He₂³⁺ at a bond length of 2, lowest πg state: a short moment bootstrap, with its complete proof

An electron moves around two fixed nuclei on the z axis: A, of charge 2, at z = −1, and B, of charge 2, at z = 1. Its distances are a from A and b from B. E is the lowest level with angular momentum 1 about the z axis that is odd in z. In atomic units, without the constant Coulomb energy between A and B,
  H = −∇²/2 + V, with V = −2/a − 2/b.
A large variational calculation gives a computed E, which guides the searches but is not used in the proofs. The task is to bound E from both sides without a basis set, by a proof that can be checked by hand.

The configurations are |a − b| ≤ 2 ≤ a + b. Let c = (a² + b² − 4)/(2ab), the cosine of the angle between the directions to A and B. Also z = (a² − b²)/4. The lowest state is unique and has no nodes beyond those that its symmetry forces, so it is χ times a function of a and b that is symmetric in a and b, where χ = (x + iy)z. As ∇²χ = 0, ∇²(χf) = χΔf, where Δf = ∇²f + 2∇χ·∇f/χ. Then
  |∇a|² = 1, |∇b|² = 1, ∇a·∇b = c, Δa = 2/(az) + 6/a, Δb = 6/b − 2/(bz).

Let ψ be the lowest state, ⟨X⟩ the mean of X with weight |ψ|², and g = ∇ ln(ψ/χ). For any function f, ⟨f(H − E)⟩ = 0, which after integrating by parts reads
  ⟨f|g|²/2 + f(V − E) − Δf/4⟩ = 0.
For any vector field Y, integrating by parts gives
  ⟨Y·g + div Y/2⟩ = 0,
where div includes the weight |χ|², so that div(h∇v) = ∇h·∇v + hΔv. Here Y and ∇f must stay bounded near the charges, have no jumps, and grow at most like a power, so that no boundary term is left. The bootstrap keeps a few of these identities, forgets that they come from a wave function, and allows any probability distribution of the configuration and of g that satisfies them. The bound is the lowest energy of any allowed distribution. An identity that this distribution already satisfies can't improve it alone. One that it violates may not either, if other distributions tie with it. To prove a bound, add the identities with multipliers, so that f and Y become sums. Completing the square in g gives
  ⟨f(V − E) − Δf/4 + div Y/2 − |Y|²/(2f)⟩ ≤ 0, provided that f ≥ 0.
So if the function in these brackets is nowhere negative with E₀ in place of E, then (E − E₀)⟨f⟩ ≥ 0, and E ≥ E₀. “Proved” means that this was verified rigorously for all configurations by Bernstein subdivision. Proved bounds are rounded outwards, the window comes from the printed bounds, and its percentage is rounded up. Limits are for ε → 0⁺, and a vanishing probability can still add to a mean that is large there. The distributions are rounded, so they meet even the kept identities only to within about 3% of their terms.

Each round scans a list of 10 simple identities for single additions, taking each f with its matching Y. It also looks for groups, by adding all the identities up to some degree and, if they gain, dropping the least useful in turn. It sets aside additions that gain too little, are numerically doubtful, or would make more than 6 identities in all. Of the rest it keeps the one with the largest estimate of ln(old gap/new gap)/(n + 1), even if another has a better bound. Here n is the number of identities added, and the gap is to the computed E. Any other additions shown are picked afterwards, and only if their bounds are worse and don't nearly tie. The tests on the distributions also come afterwards, and play no part in the choice.

Start with (1) and (2):
  (1) f = 1: ⟨|g|²⟩/2 − 2⟨1/a⟩ − 2⟨1/b⟩ − E = 0.
  (2) Y = ∇a + ∇b: ⟨∇a·g⟩ + ⟨∇b·g⟩ + ⟨1/(az)⟩ − ⟨1/(bz)⟩ + 3⟨1/a⟩ + 3⟨1/b⟩ = 0.
With f = 1 and Y = ∇a + ∇b, E ≥ −2 is proved.
The allowed distribution with the lowest energy is about this one (computed), which no wave function has:
  probability 1 at a = 1/ε + 2, b = 1/ε (far away, on the axis, on the side of B), with g = −∇a − ∇b
  probability 2ε at a = 2 + ε, b = ε (at B), with g = −∇a − ∇b

Round 1. Some of the candidate identities, tested on this distribution with E = −2:
  (3) f = ab: ⟨ab|g|²⟩/2 + ⟨a/(bz)⟩/2 − ⟨b/(az)⟩/2 − 3⟨a/b⟩/2 − 3⟨b/a⟩/2 − 2⟨a⟩ − 2⟨b⟩ − ⟨c⟩/2 − E⟨ab⟩ = 0.
    Here the left side tends to +∞.
  (4) Y = ab∇a + ab∇b: ⟨ab∇a·g⟩ + ⟨ab∇b·g⟩ − ⟨a/z⟩ + ⟨b/z⟩ + ⟨a(7 + c)⟩/2 + ⟨b(7 + c)⟩/2 = 0.
    Here the left side tends to −∞.
  (5) f = a + b: ⟨(a + b)|g|²⟩/2 − ⟨1/(az)⟩/2 + ⟨1/(bz)⟩/2 − 3⟨1/a⟩/2 − 3⟨1/b⟩/2 − 4 − 2⟨a/b⟩ − 2⟨b/a⟩ − E⟨a + b⟩ = 0.
    Here the left side tends to +∞.
  (6) Y = a∇b + b∇a: ⟨b∇a·g⟩ + ⟨a∇b·g⟩ − ⟨a/(bz)⟩ + ⟨b/(az)⟩ + 3⟨a/b⟩ + 3⟨b/a⟩ + ⟨c⟩ = 0.
    Here the left side tends to −∞.
Adding identities to those kept so far would give (computed):
  (3) and (4): E ≥ −1.19
  (5) and (6): E ≥ −0.98
Keep (5) and (6). Leaving one of them out would give, for example (computed):
  (5) alone: E ≥ −1.13
With none left out, the optimum is near f = 1 + 0.52a + 0.52b and Y = (1.67 + 0.501b)∇a + (1.67 + 0.501a)∇b.
One more round was tried, but did not end in a better proved bound. The best bound proved along the way, by Bernstein subdivision, is E ≥ −0.981, with f = 1 + 0.52a + 0.52b and Y = (1.68 + 0.5b)∇a + (1.68 + 0.5a)∇b.

For a short proof, settle for E₀ = −0.99. Try larger and larger scales for the multipliers, rounding them to whole numbers one at a time and optimizing the rest again. The shortest proof found has f = 20 + 10a + 10b and Y = (33 + 10b)∇a + (33 + 10a)∇b. Then
  Δf = 20/(az) − 20/(bz) + 60/a + 60/b
  div Y = 66/(az) − 66/(bz) − 20a/(bz) + 198/a + 20b/(az) + 198/b + 60a/b + 60b/a + 20c
  |Y|² = (33 + 10b)² + (33 + 10a)² + 2c(33 + 10a)(33 + 10b)
  U = f(V − E₀) − Δf/4 + div Y/2 = 28/(az) − 28/(bz) − 10a/(bz) + 44/a + 10b/(az) + 44/b − 20.2 + 10a/b + 10b/a + 9.9a + 9.9b + 10c
No term of f is negative, so it remains to show that 2fU ≥ |Y|². Multiply by D = 5ab(a + b), which is positive:
  2DU = −1120 − 600a − 600b + 440a² + 880ab + 440b² + 150a³ − 52a²b − 52ab² + 150b³ + 99a³b + 198a²b² + 99ab³
  D|Y|² = −21780a − 21780b − 6600a² − 13200ab − 6600b² + 5445a³ + 14335a²b + 14335ab² + 5445b³ + 1650a⁴ + 6600a³b + 9900a²b² + 6600ab³ + 1650b⁴ + 1000a⁴b + 1000a³b² + 1000a²b³ + 1000ab⁴
  N = D(2fU − |Y|²) = −22400 − 1420a − 1420b + 9400a² + 18800ab + 9400b² + 1955a³ − 2175a²b − 2175ab² + 1955b³ − 150a⁴ − 3640a³b − 6980a²b² − 3640ab³ − 150b⁴ − 10a⁴b + 1970a³b² + 1970a²b³ − 10ab⁴
Using the symmetry, put a = 1 + v + w/2 and b = 1 − v + w/2, with 0 ≤ v ≤ 1 and w ≥ 0. Then
  N = 1280 + 16200w + 20320v² − 2970w² + 8320v²w − 2435w³ + 4000v⁴ − 2900v²w² + 315w⁴ + 2000v⁴w − 990v²w³ + 122.5w⁵
Rounding each coefficient down gives N ≥ Q, where
  Q = 1280 + 16200w + 20300v² − 2970w² + 8320v²w − 2440w³ + 4000v⁴ − 2900v²w² + 315w⁴ + 2000v⁴w − 990v²w³ + 122w⁵
    Its terms come closest to cancelling near v² = 1, w = 3.5, so try simple squares, including some that are small there, and choose among them by linear programming:
    = (25 − 2w²)²(3 + 58v² + 56v²w)/2 + 114w(1 − v²)(9 − w²)² + 8w(3 − w)²(95 + 24w) + 8w(w² − 15v²)² + 2w³(1 + 58w)(1 − v²) + 685/2 + 126w + 2175v² + 12w² + 54v²w + 2w³ + 4000v⁴ + w⁴ + 200v⁴w + 2v²w⁵
In the final forms, every term is a product of squares and of factors that are nonnegative in the allowed ranges, so N ≥ 0 everywhere, and E ≥ −0.99.

For an upper bound, try ψ = χP exp(−S), with S = α(a + b) and P a polynomial. With the parameters optimized (computed), a constant polynomial gives −0.9214.
For one more term in it, eight candidates are tried. The best, and a few of those that do clearly worse, would give:
  (a − b)⁴: −0.9227
  a³ + b³: −0.9231
  ab: −0.9216
  (a + b)²: −0.9222
Keep a³ + b³.

Take S = 9(a + b)/10 and P = 71 + a³ + b³. By the variational principle E ≤ ⟨WP² + |∇P|²/2⟩/⟨P²⟩, where ⟨X⟩ is now the mean of X with weight |χ|² exp(−2S). Here
  W = V + ΔS/2 − |∇S|²/2 = 9/(10az) − 9/(10bz) + 7/(10a) + 7/(10b) − 81(1 + c)/100
  P² = 5041 + 142a³ + 142b³ + a⁶ + 2a³b³ + b⁶
  |∇P|²/2 = 9a⁴/2 + 9b⁴/2 + 9a²b²c
Put a = λ + μ and b = λ − μ. The volume element times |χ|² is proportional to λ²μ²(1 − μ²)(λ² − 1)(λ² − μ²), with μ from −1 to 1 and λ from 1 to ∞. Every integrand is then a polynomial times exp(−kλ), and the integrals Aₙ of λⁿ exp(−kλ) obey Aₙ = A₀ + nAₙ₋₁/k.
With the exact means, ⟨P²⟩ ≈ 12519 and ⟨WP² + |∇P|²/2⟩ ≈ −11553, which proves E ≤ −0.9228.

Together, −0.99 ≤ E ≤ −0.9228, a window of 0.0672. The continuum for this symmetry starts at 0, so the state is bound, and the window is at most 7.3% of its binding energy.